Nine impenetrable particles of unequal masses

Point particles of masses 1, 1, 1, 1, 1, 4, 3, 1 and 1 keep that order in a hard box of length 1. H = −Σ(1/mᵢ)∂ᵢ², and ψ vanishes at every contact, so this is a billiard in a 9-simplex. Bound its ground energy E, in units of π².

Bounds are rounded outwards (lower ones down, upper ones up). Percentages come from the printed bounds.

Equal masses m are free fermions with E = 285/m, and adding mass lowers E, so 285/4 ≤ E ≤ 285.

Let s₀, …, s₉ be the gaps. Their product φ is positive, and its local energy Hφ/φ, whose minimum is a lower bound (Barta), is 2/(s₀s₁) + 2/(s₁s₂) + 2/(s₂s₃) + 2/(s₃s₄) + 2/(s₄s₅) + 1/(2s₅s₆) + 2/(3s₆s₇) + 2/(s₇s₈) + 2/(s₈s₉). Apply AM–GM with the weights (8, 5, 6, 6, 7, 3, 4, 6, 8)/53. The resulting monomial is least at s = (8, 13, 11, 12, 13, 10, 7, 10, 14, 8)/106, so π²E ≥ 8×53³/(5⁵·6¹⁸·7¹⁴·8³²·10²⁰·11¹¹·12¹⁹·13²⁶·14¹⁴)^(1/53), or E ≥ 142.3.

Dropping the kinetic energy of every (k + 1)-th particle turns it into a wall that may stand anywhere. A block between walls costs e/length², and by Hölder the blocks together cost at least (Σ∛e)³. Unequal blocks are triangles and tetrahedra, certified by finite elements. Their e and all cube roots are rounded down.

k | frozen particles | blocks' masses and e | cost
1 | 1, 3, 5, 7, 9 | (1) 1; (1) 1; (4) 1/4; (1) 1 | (1 + 1 + 0.629 + 1)³ ≥ 47.79
1 | 2, 4, 6, 8 | (1) 1; (1) 1; (1) 1; (3) 1/3; (1) 1 | (1 + 1 + 1 + 0.693 + 1)³ ≥ 103.3
2 | 1, 4, 7 | (1, 1) 5; (1, 4) 2.812; (1, 1) 5 | (1.709 + 1.411 + 1.709)³ ≥ 112.6
2 | 2, 5, 8 | (1) 1; (1, 1) 5; (4, 3) 1.450; (1) 1 | (1 + 1.709 + 1.131 + 1)³ ≥ 113.3
2 | 3, 6, 9 | (1, 1) 5; (1, 1) 5; (3, 1) 3.111 | (1.709 + 1.709 + 1.459)³ ≥ 116.0
3 | 1, 5, 9 | (1, 1, 1) 14; (4, 3, 1) 6.752 | (2.410 + 1.890)³ ≥ 79.50
3 | 2, 6 | (1) 1; (1, 1, 1) 14; (3, 1, 1) 10.12 | (1 + 2.410 + 2.163)³ ≥ 173.0
3 | 3, 7 | (1, 1) 5; (1, 1, 4) 9.474; (1, 1) 5 | (1.709 + 2.115 + 1.709)³ ≥ 169.3
3 | 4, 8 | (1, 1, 1) 14; (1, 4, 3) 6.896; (1) 1 | (2.410 + 1.903 + 1)³ ≥ 149.9

Each particle moves in k of its k + 1 rows, so E ≥ 47.79 + 103.3 ≥ 151.0, E ≥ (112.6 + 113.3 + 116.0)/2 ≥ 170.9 and E ≥ (79.50 + 173.0 + 169.3 + 149.9)/3 ≥ 190.5. From above, try Πsᵃ, with a power a for each gap.

gap | adjacent Σ1/m | a | Σ(1/m)/(2a − 1) | mean s
s₀ | 1 | 5/4 | 2/3 | 3.5/37 = 0.095
s₁ | 1 + 1 = 2 | 3/2 | 1 | 4/37 = 0.108
s₂ | 1 + 1 = 2 | 3/2 | 1 | 4/37 = 0.108
s₃ | 1 + 1 = 2 | 3/2 | 1 | 4/37 = 0.108
s₄ | 1 + 1 = 2 | 3/2 | 1 | 4/37 = 0.108
s₅ | 1 + 1/4 = 5/4 | 5/4 | 5/6 | 3.5/37 = 0.095
s₆ | 1/4 + 1/3 = 7/12 | 1 | 7/12 | 3/37 = 0.081
s₇ | 1/3 + 1 = 4/3 | 5/4 | 8/9 | 3.5/37 = 0.095
s₈ | 1 + 1 = 2 | 3/2 | 1 | 4/37 = 0.108
s₉ | 1 | 5/4 | 2/3 | 3.5/37 = 0.095

With Σ(2a + 1) = 37 and the fourth column's sum, Dirichlet's integral gives π²E ≤ 36×35×(311/36)/4. A polynomial factor improves on it:

degree | terms | E ≤ | excess over 190.5 | time
0 | 1 | 275.8 | 45% | 4 ms
1 | 10 | 274.2 | 44% | 5 ms
2 | 55 | 251.9 | 32% | 9 ms
3 | 220 | 247.0 | 30% | 70 ms

So 190.5 ≤ E ≤ 247.0, where the lower bound is that of k = 3. The last trial state has the mean gaps (0.088, 0.111, 0.112, 0.112, 0.112, 0.095, 0.076, 0.096, 0.110, 0.088).